The first electron miniband of an InAs/InP superlattice with seven layers in 21.5 nm

At zero in-plane momentum, an electron's envelope u(z) has H = −(d/dz) p (d/dz) + V, with p = (38.1/m) meV nm² for a relative mass m. These model layers repeat without end:

layer | material | d (nm) | V (meV) | m
1 | InP | 2 | 600 | 0.08
2 | InAs | 4 | 0 | 0.023
3 | InP | 2.5 | 600 | 0.08
4 | InAs | 5 | 0 | 0.023
5 | InAs0.5P0.5 | 3.5 | 300 | 0.05
6 | InP | 1.5 | 600 | 0.08
7 | InAs | 3 | 0 | 0.023

Enclose miniband 1 for all Bloch vectors, in meV.

All bounds are rounded outwards (lower ones down, upper ones up). Widths, gaps and percentages come from the printed bounds.

A free (Neumann) cut lets u jump, so it can only lower the levels. A hard (Dirichlet) one forces u = 0, and can only raise them. Neither leaves any dependence on the Bloch vector. Cutting all seven interfaces leaves boxes with levels V + p(jπ/d)², from j = 0 if free and j = 1 if hard. Here p ≈ 476.3, 1657, 476.3, 1657, 762, 476.3, 1657 and pπ²/d² ≈ 1175, 1022, 752, 654, 614, 2089, 1817. Rounded outwards, the free levels start 0, 0 and the hard ones 654, 914.

Cutting through the middles of layers 1, 3 and 6 leaves three wells.

between layers | lowest free levels ≥ | lowest hard levels ≤
1 and 3 | 157.63 | 226.56
3 and 6 | 127.13, 441.88 | 144.38, 551.19
6 and 1 | 182.12 | 348.21

Sorted, these put miniband 1 in [127.13, 144.38] and miniband 2 above 157.63, which proves a gap between them.

Each level is certified by a count. A layer's solution with end values u and w gives ⟨H − E⟩ = a(u² + w²) − 2buw, where q = √(|E − V|/p), a = pq cot qd and b = pq/sin qd (hyperbolic if E < V). Adding these forms gives an exact Schur complement, a cyclic matrix in which neighbouring interfaces couple by −b (the last by +b if u is antiperiodic). So the levels below E number Σ ⌊qd/π⌋, over layers with E > V, plus that matrix's negative pivots (Wittrick–Williams).

By Floquet theory the bottom of miniband 1 is the first periodic level. At E = 133.35, with p and q unrounded in the later columns:

layer | E − V | q | qd | a | b
1 | −466.65 | 0.9899 | 1.980 | 489.758 | 132.744
2 | 133.35 | 0.2837 | 1.135 | 218.913 | 518.479
3 | −466.65 | 0.9899 | 2.475 | 478.156 | 79.946
4 | 133.35 | 0.2837 | 1.419 | 72.077 | 475.492
5 | −166.65 | 0.4677 | 1.637 | 384.406 | 144.154
6 | −466.65 | 0.9899 | 1.485 | 522.434 | 225.155
7 | 133.35 | 0.2837 | 0.851 | 411.904 | 624.950

From the interface before layer 1, the diagonal is 901.662, 708.671, 697.069, 550.233, 456.483, 906.840, 934.338 and the corner entry −624.950. These rounded entries have pivots 902, 689, 307, 529, 29.4, 201, 1.4, of the same signs as the exact ones, so the count is 0 + 0 = 0 and the bottom is above 133.35.

The top of miniband 1 is the first antiperiodic level. At E = 134.02:

layer | E − V | q | qd | a | b
1 | −465.98 | 0.9892 | 1.978 | 489.460 | 132.845
2 | 134.02 | 0.2844 | 1.138 | 217.832 | 519.093
3 | −465.98 | 0.9892 | 2.473 | 477.837 | 80.032
4 | 134.02 | 0.2844 | 1.422 | 70.542 | 476.428
5 | −165.98 | 0.4667 | 1.633 | 383.825 | 144.376
6 | −465.98 | 0.9892 | 1.484 | 522.173 | 225.260
7 | 134.02 | 0.2844 | 0.853 | 411.162 | 625.349

From the interface before layer 1, the diagonal is 900.622, 707.292, 695.669, 548.379, 454.367, 905.998, 933.335 and the corner entry 625.349. These rounded entries have pivots 901, 688, 304, 527, 23.9, 33.9, −3.3, of the same signs as the exact ones, so the count is 0 + 1 = 1 and the top is below 134.02.

Bisecting on the same count gives the levels for each choice of cut:

cut at | bottom ≥ | top ≤ | excess over the last row's width | time
every interface | 0 | 654 | 9.8×10⁴% | –
every barrier | 127.13 | 144.38 | 2482% | 0.1 s
middle of layer 1 only | 133.05 | 134.21 | 74% | 60 ms on average
middle of layer 2 only | 132.31 | 135.33 | 352% | –
middle of layer 3 only | 127.6 | 143.3 | 2250% | –
middle of layer 4 only | 123.7 | 180.3 | 8373% | –
middle of layer 5 only | 118.7 | 152.2 | 4915% | –
middle of layer 6 only | 133.09 | 134.63 | 131% | –
middle of layer 7 only | 133.332 | 134.055 | 8.2% | –
no cut | 133.352 | 134.020 | – | 48 ms

The free cut in layer 3 loses about 5.8 at the bottom. Adding γu² just after it and subtracting γu² just before it changes nothing in the uncut crystal, but makes the bound 131.200 at γ = 150, 133.336 at γ = 310 and −186.921 at γ = 610 meV nm. These γ are chosen from the uncut crystal's edge state, as about half, once and twice its p(du/dz)/u ≈ 306 there.

With no cut, the bottom is also at most 133.353 and the top at least 134.019, so the width lies in [0.666, 0.668]. Miniband 2 starts in [181.457, 181.458], so the gap above lies in [47.437, 47.439].